The Hartree–Fock weight in biphenylene, from energy moments

Biphenylene, C₁₂H₈, has the SMILES c1ccc2c(c1)-c1ccccc1-2, whose order numbers its heavy atoms. It is held planar, with these (y, z) in Å and their images under y → −y and z → −z: C1 (0.70, 3.12), C3 (−1.45, 1.92), C4 (−0.71, 0.75). Hydrogens lie on the outer bisectors, with C–H = 1.09 Å. Ĥ is the Coulomb Hamiltonian of 8 of its 12 valence π electrons (72 electrons in all are frozen) in 9 orbitals: π₃² π₄² π₅² π₆² of Hartree–Fock (RHF) in 6-31G, and the lowest 5 of the 6 virtual π combinations closest to the STO-3G space. Its rounded integrals define a finite-basis problem, not the continuum one. Energies are in mEh, with totals counted from E(RHF) = −458.842 Eh. The Fock levels are π₃ −383, π₄ −364, π₅ −327, π₆ −265, π₇ 158, π₈ 191, π₉ 276, π₁₀ 283 and π₁₁ 411. Percentages are uncertified weights of vectors in excitations i → a of the RHF determinant (only the largest are listed).

ψ is the lowest of 1368 ¹Ag states (in D₂h), with energy E₀. Bound w = |⟨Φ|ψ⟩|², for the RHF determinant Φ, from its Lanczos coefficients a_k (diagonal) and b_k, which encode its energy moments, and a sharp floor under the second level. Bounds are rounded outwards. Widths are taken from the printed bounds; other table entries, intermediate steps and diagnostics use unrounded values.

As exceptions, (V/D)², the share of the variance and the share of the slack come from the printed numbers.

The second ¹Ag level (41% π₄ → π₇), rounded down, is β = 218. A verified Cholesky factorization of Ĥ − β plus a rank-one term proves that only ψ lies below it (this step needs the whole matrix, and is not timed below). So w is Φ's whole weight below 218. These are the heaviest excitations in ψ, each with the norm V and mean energy D of its part of ĤΦ, and the first-order weight (V/D)² (all uncertified):
excitation | coupling V | energy D | (V/D)² | weight in ψ
π₃ π₆ → π₇ π₉ | 75 | 842 | 0.0079 | 0.013
π₄ π₅ → π₈ π₁₀ | 76 | 969 | 0.0062 | 0.011
π₅ π₆ → π₇ π₈ | 52 | 600 | 0.0075 | 0.010
π₄ π₆ → π₇ π₁₀ | 65 | 743 | 0.0077 | 0.0092
π₆² → π₇² | 29 | 429 | 0.0046 | 0.0064

Their V² make up 32% of the variance, b₁² = 243.87². With a₁ = 0, Cantelli's inequality gives w ≥ 218²/(218² + 243.87²) ≈ 0.444. Next, a₂ = 836.68, so the Ritz values are 418.34 ∓ √(418.34² + 243.87²) = −65.89 and 902.57. As E₀ is below the first, averaging (Ĥ − 902.57)² in Φ gives w ≤ (243.87² + 902.57²)/968.46² ≈ 0.932 (Gauss). For the other side, the pivots of the Lanczos matrix minus β start from d₁ = −218, with d₂ = 836.68 − 218 + 243.87²/218 = 891.5. Closing the chain with a* = β + b₂²/d₂ = 218 + 402.48²/891.5 = 399.7 makes β an eigenvalue, with the levels −97.7, 218 and 1116.1 (Gauss–Radau) and the lowest eigenvector (1, −0.4006, 0.3242). No spectrum with these moments has less weight below β (Chebyshev–Markov–Stieltjes), so w ≥ 1/(1 + 0.4006² + 0.3242²) ≈ 0.790.

Repeating this for 9 steps (7 ms to find a_k and b_k), the lowest levels also enclose E₀ (Lehmann, Ritz). The last column uses the uncertified w = 0.8955:
k | a_k | b_k | d_k | a* | E₀ ≥ | E₀ ≤ | w ≥ | w ≤ | width/(1 − w)
1 | 0 | 244 | −218 | −55 | −272.9 | 0 | 0.444 | 1 | 5.3
2 | 837 | 402 | 892 | 400 | −97.8 | −65.8 | 0.790 | 0.932 | 1.4
3 | 1366 | 619 | 967 | 614 | −80.8 | −74.4 | 0.870 | 0.909 | 0.37
4 | 1579 | 786 | 965 | 858 | −78.1 | −76.3 | 0.887 | 0.901 | 0.13
5 | 1864 | 773 | 1007 | 811 | −77.35 | −76.88 | 0.8930 | 0.8974 | 0.042
6 | 1991 | 932 | 1179 | 954 | −77.16 | −77.02 | 0.8948 | 0.8964 | 0.015
7 | 1855 | 932 | 901 | 1183 | −77.120 | −77.071 | 0.89525 | 0.89585 | 0.0057
8 | 2182 | 979 | 999 | 1178 | −77.107 | −77.090 | 0.89541 | 0.89565 | 0.0023
9 | 2332 | 955 | 1153 | 1009 | −77.1012 | −77.0960 | 0.895486 | 0.895566 | 0.00077

At k = 3, 65% of the slack is in the lower bound, whose spectrum puts 0.065 at 218. The true second level has 0.00013, and the heaviest excited levels have 0.0091 at 272 (35% π₆² → π₇²), 0.013 at 455 (16% π₃ π₆ → π₇ π₉) and 0.014 at 545 (19% π₃ π₄ → π₇ π₈), uncertified. Lowering β to 70 or −18 would leave w ≥ 0.792 or 0.492. Knowing E₀ = −77.10 would give Eckart's w ≥ 218/295.10 ≈ 0.738, and Gordon's w ≤ 1/(1 + (77.10/243.87)²) ≈ 0.910, and then [0.876, 0.899] at k = 2, [0.8918, 0.8965] at k = 3 and [0.8945, 0.8959] at k = 4.